A donor with mass ratio 0.5 in a cavity of radius 3, odd in z: a moment bootstrap for the energy, and which identities to add

An electron moves at distance r from a charge 1 fixed at the origin, and at distance ρ from the z axis. Its mass is 0.5 along z and 1 across, so throughout, the z terms of ∇² and of products of gradients are divided by 0.5. A hard wall confines it to r ≤ 3. E is the lowest level with angular momentum 0 about the z axis that is odd in z. In the crystal's effective atomic units
  H = −∇²/2 + V, with V = −1/r.
A large variational calculation gives E ≈ 1.14527 (computed). The task is to prove a lower bound without a basis set.

The configurations are 0 ≤ ρ ≤ r ≤ 3. The lowest state is unique and has no nodes beyond those that its symmetry forces, so it is χ times a function of r and ρ, where χ = z. As ∇²χ = 0, ∇²(χf) = χΔf, where Δf = ∇²f + 2∇χ·∇f/χ. Then
  |∇r|² = 2 − ρ²/r², |∇ρ|² = 1, ∇r·∇ρ = ρ/r, Δr = 6/r + ρ²/r³, Δρ = 1/ρ.

Let ψ be the lowest state, ⟨X⟩ the mean of X with weight |ψ|², and g = ∇ ln(ψ/χ). For any function f, ⟨f(H − E)⟩ = 0, which after integrating by parts reads
  ⟨f|g|²/2 + f(V − E) − Δf/4⟩ = 0.
For any vector field Y, integrating by parts gives
  ⟨Y·g + div Y/2⟩ = 0,
where div includes the weight |χ|², so that div(h∇v) = ∇h·∇v + hΔv. Here Y and ∇f must stay bounded near the charges, have no jumps, and grow at most like a power, so that no boundary term is left. The bootstrap keeps a few of these identities, forgets that they come from a wave function, and allows any probability distribution of the configuration and of g that satisfies them. The bound is the lowest energy of any allowed distribution. An identity that this distribution already satisfies can't improve it alone. One that it violates may not either, if other distributions tie with it. To prove a bound, add the identities with multipliers, so that f and Y become sums. Completing the square in g gives
  ⟨f(V − E) − Δf/4 + div Y/2 − |Y|²/(2f)⟩ ≤ 0, provided that f ≥ 0.
So if the function in these brackets is nowhere negative with E₀ in place of E, then (E − E₀)⟨f⟩ ≥ 0, and E ≥ E₀. “Proved” means that this was verified rigorously for all configurations by Bernstein subdivision. Proved bounds are rounded down, and the gaps and their percentages come from the bounds and E as printed. Limits are for ε → 0⁺, and a vanishing probability can still add to a mean that is large there. The distributions are rounded, so they meet even the kept identities only to within about 3% of their terms.

Each round scans a list of 16 simple identities for single additions, taking each f with its matching Y. It also looks for groups, by adding all the identities up to some degree and, if they gain, dropping the least useful in turn. It sets aside additions that gain too little, are numerically doubtful, or would bring more than 6 new identities or 17 in all. Of the rest it keeps the one with the largest estimate of ln(old gap/new gap)/(n + 1), even if another has a better bound. Here n is the number of identities added, and the gap is to the computed E. Any other additions shown are picked afterwards, and only if their bounds are worse and don't nearly tie. The tests on the distributions also come afterwards, and play no part in the choice.

Start with (1) and (2):
  (1) f = 1: ⟨|g|²⟩/2 − ⟨1/r⟩ − E = 0.
  (2) Y = ∇r: ⟨∇r·g⟩ + 3⟨1/r⟩ + ⟨ρ²/r³⟩/2 = 0.
With f = 1 and Y = 0.5∇r, E ≥ −0.09 is proved, which leaves a gap of 1.2 to the computed E.
The allowed distribution with the lowest energy is about this one (computed), which no wave function has:
  probability 1 at r = 3, ρ = 0 (at the wall, along the axis), with g = −0.5∇r

Round 1. Some of the candidate identities, tested on this distribution with E = −0.09:
  (3) f = r³: ⟨r³|g|²⟩/2 − 15⟨r⟩/2 + 3⟨ρ²/r⟩/4 − ⟨r²⟩ − E⟨r³⟩ = 0.
    Here the left side is 6.8 − 22.5 + 0 − 9.0 + 2.4 ≈ −22.3.
  (4) Y = r³∇r: ⟨r³∇r·g⟩ + 6⟨r²⟩ − ⟨ρ²⟩ = 0.
    Here the left side is −27.0 + 54.0 + 0 ≈ 27.0.
  (5) Y = r∇r: ⟨r∇r·g⟩ + 4 = 0.
    Here the left side is −3.00 + 4.00 ≈ 1.00.
  (6) f = r: ⟨r|g|²⟩/2 − 3⟨1/r⟩/2 − ⟨ρ²/r³⟩/4 − 1 − E⟨r⟩ = 0.
    Here the left side is 0.75 − 0.50 + 0 − 1.00 + 0.27 ≈ −0.48.
  (7) Y = rρ∇ρ: ⟨rρ∇ρ·g⟩ + ⟨r⟩ + ⟨ρ²/r⟩/2 = 0.
    Here the left side is 0 + 3.00 + 0 ≈ 3.00.
Adding identities to those kept so far would give (computed):
  (3) and (4): E ≥ 0.50
  (5): E ≥ 0.00
  (5) and (6): E ≥ 0.39
  (7): E ≥ 0.05
Keep (3) and (4). Leaving one of them out would give, for example (computed):
  (4) alone: E ≥ 0.23
  (3) alone: E ≥ 0.45
With f = 1 − 0.032r³ and Y = (0.56 − 0.01r³)∇r, E ≥ 0.49 is proved, which leaves a gap of 0.66.

Round 2. Some of the candidate identities:
  (8) Y = ρ∇ρ: ⟨ρ∇ρ·g⟩ + 1 = 0.
  (9) f = r²: ⟨r²|g|²⟩/2 − 4 − ⟨r⟩ − E⟨r²⟩ = 0.
  (10) f = ρ²: ⟨ρ²|g|²⟩/2 − 1 − ⟨ρ²/r⟩ − E⟨ρ²⟩ = 0.
  (11) Y = ρ²∇r: ⟨ρ²∇r·g⟩ + 4⟨ρ²/r⟩ + ⟨ρ⁴/r³⟩/2 = 0.
  (12) Y = r²∇r: ⟨r²∇r·g⟩ + 5⟨r⟩ − ⟨ρ²/r⟩/2 = 0.
Adding identities to those kept so far would give (computed):
  (8): E ≥ 0.57
  (10) and (11): E ≥ 0.52
  (7), (8), (9) and (12): E ≥ 0.83
  (5): E ≥ 0.58
Keep (7), (8), (9) and (12). Leaving one of them out would give, for example (computed):
  (7), (8) and (9) alone: E ≥ 0.69
  (7), (8) and (12) alone: E ≥ 0.77
With f = 1 + 0.7r² − 0.2644r³ and Y = (0.62 + 0.7r² − 0.24r³)∇r + (0.56ρ − 0.16rρ)∇ρ, E ≥ 0.81 is proved, which leaves a gap of 0.34.
One more round was tried, but did not end in a better proved bound.

With 8 identities, the gap is 27% of the first one.